Moments of a positive wave function for a quadratic-plus-sextic potential on the line

(a) A particle on the line has H = −d²/dx² + V with V = x⁶/4 − 4x² (ħ²/2m = 1). E₀ is its lowest energy. Enclose E₀ by the method of Handy and Bessis, with no trial state.
(b) As in (a), with V = x⁶ − 4x².

Bounds are rounded outwards (lower ones down, upper ones up). Gaps and percentages come from the rounded numbers as printed.

(a) The ground state has no node, so work among even states. By symmetry all formulas are written for x > 0.

The lowest eigenfunction ψ is positive, so μₙ = (x²ⁿ e^(−x⁴/8), ψ) are moments of a positive measure; set μ₀ = 1. Moving H onto the test function gives Eμₙ = (H(x²ⁿ e^(−x⁴/8)), ψ), which fixes each next moment.

Eμ₀ = −5μ₁/2 gives μ₁ = −2E/5. Now μ₁ ≥ 0, that is E ≤ 0.

Eμ₁ = −2μ₀ − μ₂/2 gives μ₂ = (4E² − 20)/5. By Cauchy–Schwarz, μ₀μ₂ − μ₁² ≥ 0, that is 4E² − 25 ≥ 0. Its real zeros are near −2.5000 and 2.50. It is negative on [−2.49, 0], so E₀ < −2.49.

Eμ₂ = 3μ₃/2 − 12μ₁ gives μ₃ = (8E³ − 88E)/15. By Cauchy–Schwarz, μ₁μ₃ − μ₂² ≥ 0, that is −4E⁴ + 41E² − 75 ≥ 0. Its real zeros are near −2.80472, −1.54, 1.54 and 2.80. It is negative for E ≤ −2.805, so E₀ > −2.805.

Eμ₃ = 7μ₄/2 − 30μ₂ gives μ₄ = (16E⁴ + 544E² − 3600)/105. By Cauchy–Schwarz, μ₂μ₄ − μ₃² ≥ 0, that is −4E⁶ + 241E⁴ − 2032E² + 3375 ≥ 0. Its real zeros are near −7.11, −2.73786, −1.49, 1.49, 2.74 and 7.11. It is negative on [−2.737, −2.49], so E₀ < −2.737.

So −2.805 ≤ E₀ ≤ −2.737, a gap of 2.0% of the zero-point energy (3.40). Numerically (uncertified) E₀ ≈ −2.7582. On the same scale the lower bound misses it by 1.4%, and the upper bounds 0.000, −2.490 and −2.737 by 81%, 7.9% and 0.62%.

(b) The lowest eigenfunction ψ is positive, so μₙ = (x²ⁿ e^(−x⁴/4), ψ) are moments of a positive measure; set μ₀ = 1. Moving H onto the test function gives Eμₙ = (H(x²ⁿ e^(−x⁴/4)), ψ), which fixes each next moment.

Eμ₀ = −μ₁ gives μ₁ = −E. Now μ₁ ≥ 0, that is E ≤ 0.

Eμ₁ = 3μ₂ − 2μ₀ gives μ₂ = (2 − E²)/3. By Cauchy–Schwarz, μ₀μ₂ − μ₁² ≥ 0, that is 1 − 2E² ≥ 0. Its real zeros are near −0.7071 and 0.707. It is negative for E ≤ −0.71, so E₀ > −0.71.

Eμ₂ = 7μ₃ − 12μ₁ gives μ₃ = (−E³ − 34E)/21. By Cauchy–Schwarz, μ₁μ₃ − μ₂² ≥ 0, that is −2E⁴ + 65E² − 14 ≥ 0. Its real zeros are near −5.68, −0.46565, 0.466 and 5.68. It is negative on [−0.465, 0], so E₀ < −0.465.

Eμ₃ = 11μ₄ − 30μ₂ gives μ₄ = (−E⁴ − 244E² + 420)/231. By Cauchy–Schwarz, μ₂μ₄ − μ₃² ≥ 0, that is −2E⁶ + 473E⁴ − 9536E² + 2940 ≥ 0. Its real zeros are near −14.6, −4.68, −0.55961, 0.560, 4.68 and 14.6. It is negative on [−0.71, −0.56], so E₀ > −0.56.

So −0.560 ≤ E₀ ≤ −0.465, a gap of 3.7% of the zero-point energy (2.56). Numerically (uncertified) E₀ ≈ −0.5233. On the same scale the lower bounds −0.710 and −0.560 miss it by 7.3% and 1.4%, and the upper bounds 0.000 and −0.465 by 20% and 2.3%.